H₆⁵⁺ as an even chain of six, lowest π state: a lower bound from the local energy of a combination of Slater functions

An electron moves around these fixed nuclei, with positions (x, y, z) in bohr:
  1: charge 1 at (0, 0, −4)
  2: charge 1 at (0, 0, −2.4)
  3: charge 1 at (0, 0, −0.8)
  4: charge 1 at (0, 0, 0.8)
  5: charge 1 at (0, 0, 2.4)
  6: charge 1 at (0, 0, 4)
E is the lowest level that is odd in x. In atomic units, without the constant repulsion between the nuclei, H = −∇²/2 + V, where V is the sum over the nuclei of −(charge)/(distance from the nucleus). The lowest such state is χ = x times a positive function, as it has no nodes beyond those that its symmetry forces. Since ∇²χ = 0, ∇²(χf) = χΔf, where Δf = ∇²f + 2∇χ·∇f/χ.
A variational calculation with many Gaussians gives E ≈ −1.6062 (computed). The task is to prove a lower bound without a basis set.

Terms that are alike share a coefficient, and are written as sums:
  Σ is over all the nuclei
  Σ_A is over nuclei 1 and 6
  Σ_B is over nuclei 2 and 5
  Σ_C is over nuclei 3 and 4
  Σ_K is over the pairs (1, 2) and (6, 5), 1.6 apart
  Σ_L is over the pairs (2, 3) and (5, 4), 1.6 apart
  Σ_M is over the pair (3, 4), 1.6 apart
Inside a sum, a is the electron's distance from the first nucleus and b from the second. So |∇a| = 1 and Δa = 4/a, and c = ∇a·∇b is the cosine of the angle between the directions to the two nuclei. Also r² = x² + y² + z².

For a positive function P, which may have cusps but no kink across a surface, the local energy of φ = χP is
  W = Hφ/φ = V − ΔP/(2P).
For any state ψ of this symmetry, integration by parts gives ⟨ψ|H − W|ψ⟩ = ∫|∇ψ − ψ∇φ/φ|²/2 ≥ 0, so E ≥ inf W (Barta's inequality). If P is a linear combination of fixed functions, W ≥ a given bound is one linear constraint on the coefficients for each point, so the best bound comes from linear programs, and needs no integrals. Only a few constraints are active. Adding a multiple of f to P changes W at the rate ((V − W)f − Δf/2)/P. The sum of these rates, weighted by the active constraints' Lagrange multipliers, is the rate at which the best bound starts to change, so it gives the coefficient's sign. The exception is an f that outgrows P far away, as a negative coefficient would then make P negative. Limits are for ε → 0⁺. Where W diverges, the constraint is that its leading coefficient is not negative, and the rates are those of that coefficient. The rates use the printed coefficients. Multipliers and optimized values are only computed. The multipliers add up to 1, apart from those where W diverges, and negligible ones are left out. “Proved” means that P > 0 and W ≥ the bound were verified for all configurations by interval arithmetic on boxes, with 1/r as a coordinate far away, and with each pole bounded through its coefficient. Proved bounds are rounded down, and the gaps and their percentages come from the bounds and E as printed.

Far away, W tends to −k²/2 if P falls off as exp(−kr), so the bound can only approach E if k ≤ √(−2E) ≈ 1.79. Start with equal orbitals on all the nuclei, P = Σ(exp(−1.6a)). At a nucleus, W has a pole with coefficient 3.2/P minus the charge. For one nucleus of each kind:
  nucleus 1: P ≈ 1.084, coefficient 1.952
  nucleus 2: P ≈ 1.161, coefficient 1.756
  nucleus 3: P ≈ 1.167, coefficient 1.742
No pole is negative, and E ≥ −1.91 is proved, which leaves a gap of 0.30 to the computed E. W is lowest at (2.1, 0, 0), 2.2 from nuclei 3 and 4, which is constraint (1).

Each new term comes from a scan of simple ones, with exponents and constants sized from the variational calculation. Every candidate in turn is added, with all the coefficients roughly optimized, and is set aside if that fails or makes them very large. One of the rest is picked by how close its bound comes to the computed E, with a penalty for a long formula. The other candidates shown are sampled afterwards, favouring those that gain, but leaving out any that beat it or nearly tie. Pairs of the candidates shown are tried too, though some may be skipped. A pair is kept only if it looks clearly better than those tried that include the term picked and have no tiny coefficient. The search also tries dropping a term that it added earlier. These tries are reported only when they are adopted.

Round 1. About 100 candidates are tried for a term βf, including these:
  f = Σ_C(exp(−3a)), Δf = Σ_C((9 − 12/a) exp(−3a)).
  f = Σ_C(a² exp(−3a)), Δf = Σ_C((10 − 24a + 9a²) exp(−3a)).
  f = Σ_B(a exp(−1.6a)), Δf = Σ_B((4/a − 9.6 + 2.56a) exp(−1.6a)). It outgrows P far away, so on its own it needs β ≥ 0.
  f = Σ_C(a² exp(−4a)), Δf = Σ_C((10 − 32a + 16a²) exp(−4a)).
  f = exp(−1.6√(10 + r²)), Δf = (2.56r²/(10 + r²) + 1.6r²/((10 + r²)√(10 + r²)) − 8/√(10 + r²)) exp(−1.6√(10 + r²)).
  f = exp(−1.6√(3 + r²)), Δf = (2.56r²/(3 + r²) + 1.6r²/((3 + r²)√(3 + r²)) − 8/√(3 + r²)) exp(−1.6√(3 + r²)).
With all the coefficients optimized again:
  f | rate at (1) | best β | bound
  Σ_C(exp(−3a)) | −0.065 | −0.41 | −1.883
  Σ_C(a² exp(−3a)) | −0.036 | −0.21 | −1.900
  Σ_B(a exp(−1.6a)) | −0.015 | no gain (meaning under about 1% of what is left to gain)
  Σ_C(a² exp(−4a)) | −0.035 | −2.2 | −1.847
  exp(−1.6√(10 + r²)) | 0.018 | 28 | −1.784
  exp(−1.6√(3 + r²)) | 0.090 | 5.2 | −1.814
Some of their pairs, including the one that looked best, as βf + γg:
  f | g | best β, γ | bound
  Σ_B(a exp(−1.6a)) | exp(−1.6√(3 + r²)) | 0.99, 6.1 | −1.740
  Σ_C(exp(−3a)) | Σ_C(a² exp(−3a)) | −0.41, −0.46 | −1.863
  Σ_C(a² exp(−4a)) | exp(−1.6√(3 + r²)) | −2.2, 3.0 | −1.786
  Σ_C(exp(−3a)) | exp(−1.6√(10 + r²)) | −0.38, 27 | −1.766
Keep Σ_B(a exp(−1.6a)) and exp(−1.6√(3 + r²)), so that P = Σ(exp(−1.6a)) + β Σ_B(a exp(−1.6a)) + γ exp(−1.6√(3 + r²)).
With γ = 6 and β = 0.9, E ≥ −1.741 is proved, which leaves a gap of 0.13.
At the optimum, the active constraint is:
  (1) (1.27, 0, 1.26), 1.4 from nucleus 4: multiplier 1

Round 2. About 100 candidates are tried for a term δf, including these:
  f = z² exp(−1.6√(3 + r²))/(3 + r²), Δf = (2/(3 + r²) − 14.4z²/((3 + r²)√(3 + r²)) − 18z²/(3 + r²)² + 2.56r²z²/(3 + r²)² + 8r²z²/((3 + r²)²√(3 + r²)) + 8r²z²/(3 + r²)³) exp(−1.6√(3 + r²)).
  f = Σ_L((b² − a²) exp(−3b)), Δf = Σ_L((12a²/b − 24b − 9a² + 12ac + 9b²) exp(−3b)).
  f = Σ_L(exp(−1.6b)/(5 + a)), Δf = Σ_L((−6.4/(b(5 + a)) + 2.56/(5 + a) − 4/(a(5 + a)²) + 3.2c/(5 + a)² + 2/(5 + a)³) exp(−1.6b)).
  f = Σ_L((a − b)² exp(−0.8a − 0.8b)), Δf = Σ_L((8(a − b)/a − 3.2(a − b)²/a − 8(a − b)/b − 3.2(a − b)²/b + 4(1 − c) + 1.28(1 + c)(a − b)²) exp(−0.8a − 0.8b)).
  f = Σ_K((a² − b²) exp(−3a)), Δf = Σ_K((−24a + 12b²/a + 9a² − 9b² + 12bc) exp(−3a)).
  f = Σ_A(a³ exp(−1.6a)), Δf = Σ_A((18a − 16a² + 2.56a³) exp(−1.6a)). It outgrows P far away, so δ ≥ 0.
With all the coefficients optimized again:
  f | rate at (1) | best δ | bound
  z² exp(−1.6√(3 + r²))/(3 + r²) | 0.012 | 9.3 | −1.697
  Σ_L((b² − a²) exp(−3b)) | 0.20 | 0.067 | −1.728
  Σ_L(exp(−1.6b)/(5 + a)) | 0.0095 | 3.7 | −1.727
  Σ_L((a − b)² exp(−0.8a − 0.8b)) | −0.18 | −0.42 | −1.684
  Σ_K((a² − b²) exp(−3a)) | −0.0032 | −0.47 | −1.738
  Σ_A(a³ exp(−1.6a)) | −0.26 | no gain
Keep Σ_L((a − b)² exp(−0.8a − 0.8b)), so that P = Σ(exp(−1.6a)) + β Σ_B(a exp(−1.6a)) + γ exp(−1.6√(3 + r²)) + δ Σ_L((a − b)² exp(−0.8a − 0.8b)).
With δ = −0.42, γ = 10 and β = 0.5, E ≥ −1.685 is proved, which leaves a gap of 0.079.
At the optimum, the active constraints are:
  (1) (1.92, 0, 1.41), 2.0 from nucleus 4: multiplier 0.89
  (2) (0, 0, 0.2), 0.60 from nucleus 4: multiplier 0.11
  (3) (ε, 0, 2.4), on nucleus 5: the coefficient of 1/ε in W, multiplier 0.011

Round 3. So far k = 1.6. Try other values in P = Σ(exp(−ka)) + β Σ_B(a exp(−ka)) + γ exp(−k√(3 + r²)) + δ Σ_L((a − b)² exp(−0.5ka − 0.5kb)), optimizing the coefficients for each:
  k = 1.2: −1.837
  k = 1.4: −1.717
  k = 1.5: −1.699
  k = 1.6: −1.684
  k = 1.7: −1.731
So k stays at 1.6.

Round 4. About 100 candidates are tried for a term ηf, including these:
  f = Σ_M(ab exp(−1.5a − 1.5b)), Δf = Σ_M((4a/b + 4b/a − 9a − 9b + 2c + 4.5ab − 3ac − 3bc + 4.5abc) exp(−1.5a − 1.5b)).
  f = z² exp(−1.6√(10 + r²))/(10 + r²), Δf = (2/(10 + r²) − 14.4z²/((10 + r²)√(10 + r²)) − 18z²/(10 + r²)² + 2.56r²z²/(10 + r²)² + 8r²z²/((10 + r²)²√(10 + r²)) + 8r²z²/(10 + r²)³) exp(−1.6√(10 + r²)).
  f = Σ_K(exp(−1.28a − 0.32b)), Δf = Σ_K((−5.12/a − 1.28/b + 0.1024(17 + 8c)) exp(−1.28a − 0.32b)).
  f = Σ_M(ab exp(−2a − 2b)), Δf = Σ_M((4a/b + 4b/a − 12a − 12b + 2c + 8ab − 4ac − 4bc + 8abc) exp(−2a − 2b)).
  f = z² exp(−1.6√(3 + r²))/(3 + r²).
With all the coefficients optimized again:
  f | rates at (1), (2), (3) | weighted sum | best η | bound
  Σ_M(ab exp(−1.5a − 1.5b)) | −0.0090, −0.010, −0.0041 | −0.0092 | −0.65 | −1.681
  z² exp(−1.6√(10 + r²))/(10 + r²) | 0.00068, −0.00054, −0.00069 | 0.00054 | 36 | −1.670
  Σ_K(exp(−1.28a − 0.32b)) | −0.019, −0.014, −0.053 | −0.019 | −0.48 | −1.675
  Σ_M(ab exp(−2a − 2b)) | −0.0031, 0.053, −0.00037 | 0.0031 | no gain
  z² exp(−1.6√(3 + r²))/(3 + r²) | 0.0060, −0.015, −0.0062 | 0.0036 | 6.0 | −1.673
Keep z² exp(−1.6√(10 + r²))/(10 + r²), so that P = Σ(exp(−1.6a)) + β Σ_B(a exp(−1.6a)) + γ exp(−1.6√(3 + r²)) + δ Σ_L((a − b)² exp(−0.8a − 0.8b)) + ηz² exp(−1.6√(10 + r²))/(10 + r²).
With η = 40, δ = −0.37, γ = 12.5 and β = 0.45, E ≥ −1.671 is proved, which leaves a gap of 0.065.
At the optimum, the active constraints are:
  (1) (1.6, 0, 1.5), 1.7 from nucleus 4: multiplier 0.51
  (2) (3.3, 0, 0), 3.4 from nuclei 3 and 4: multiplier 0.39
  (3) (0, 0, 0.25), 0.55 from nucleus 4: multiplier 0.1

Round 5. About 100 candidates are tried for a term ζf, including these:
  f = Σ_C(a² exp(−1.6a)), Δf = Σ_C((10 − 12.8a + 2.56a²) exp(−1.6a)). It outgrows P far away, so ζ ≥ 0.
  f = Σ_K(exp(−0.8a − 0.8b)), Δf = Σ_K((−3.2/a − 3.2/b + 1.28(1 + c)) exp(−0.8a − 0.8b)).
  f = Σ_C(a exp(−4a)), Δf = Σ_C((4/a − 24 + 16a) exp(−4a)).
  f = Σ_M(exp(−0.8a − 0.8b)), Δf = Σ_M((−3.2/a − 3.2/b + 1.28(1 + c)) exp(−0.8a − 0.8b)).
  f = Σ_L((b² − a²) exp(−3b)).
  f = Σ_L(a² exp(−1.6b)), Δf = Σ_L((10 − 6.4a²/b + 2.56a² − 6.4ac) exp(−1.6b)). It outgrows P far away, so ζ ≥ 0.
With all the coefficients optimized again:
  f | rates at (1), (2), (3) | weighted sum | best ζ | bound
  Σ_C(a² exp(−1.6a)) | 0.058, 0.78, −1.2 | 0.21 | 0.039 | −1.665
  Σ_K(exp(−0.8a − 0.8b)) | −0.023, −0.0087, −0.026 | −0.018 | −0.25 | −1.666
  Σ_C(a exp(−4a)) | −0.012, −0.00078, 0.21 | 0.015 | 0.22 | −1.667
  Σ_M(exp(−0.8a − 0.8b)) | −0.020, −0.0055, 0.42 | 0.030 | 0.27 | −1.666
  Σ_L((b² − a²) exp(−3b)) | 0.083, 0.016, −4.0 | −0.35 | −0.040 | −1.663
  Σ_L(a² exp(−1.6b)) | −0.41, 0.87, 3.5 | 0.48 | 0.043 | −1.655
Keep Σ_L(a² exp(−1.6b)), so that P = Σ(exp(−1.6a)) + β Σ_B(a exp(−1.6a)) + γ exp(−1.6√(3 + r²)) + δ Σ_L((a − b)² exp(−0.8a − 0.8b)) + ηz² exp(−1.6√(10 + r²))/(10 + r²) + ζ Σ_L(a² exp(−1.6b)).
With ζ = 0.04, η = 40, δ = −0.57, γ = 9 and β = 0.32, E ≥ −1.656 is proved, which leaves a gap of 0.050.

In all, P = Σ(exp(−1.6a)) + 0.32 Σ_B(a exp(−1.6a)) + 9 exp(−1.6√(3 + r²)) − 0.57 Σ_L((a − b)² exp(−0.8a − 0.8b)) + 40z² exp(−1.6√(10 + r²))/(10 + r²) + 0.04 Σ_L(a² exp(−1.6b))
gives E ≥ −1.656. The gap is 3.1% of the binding energy, −E.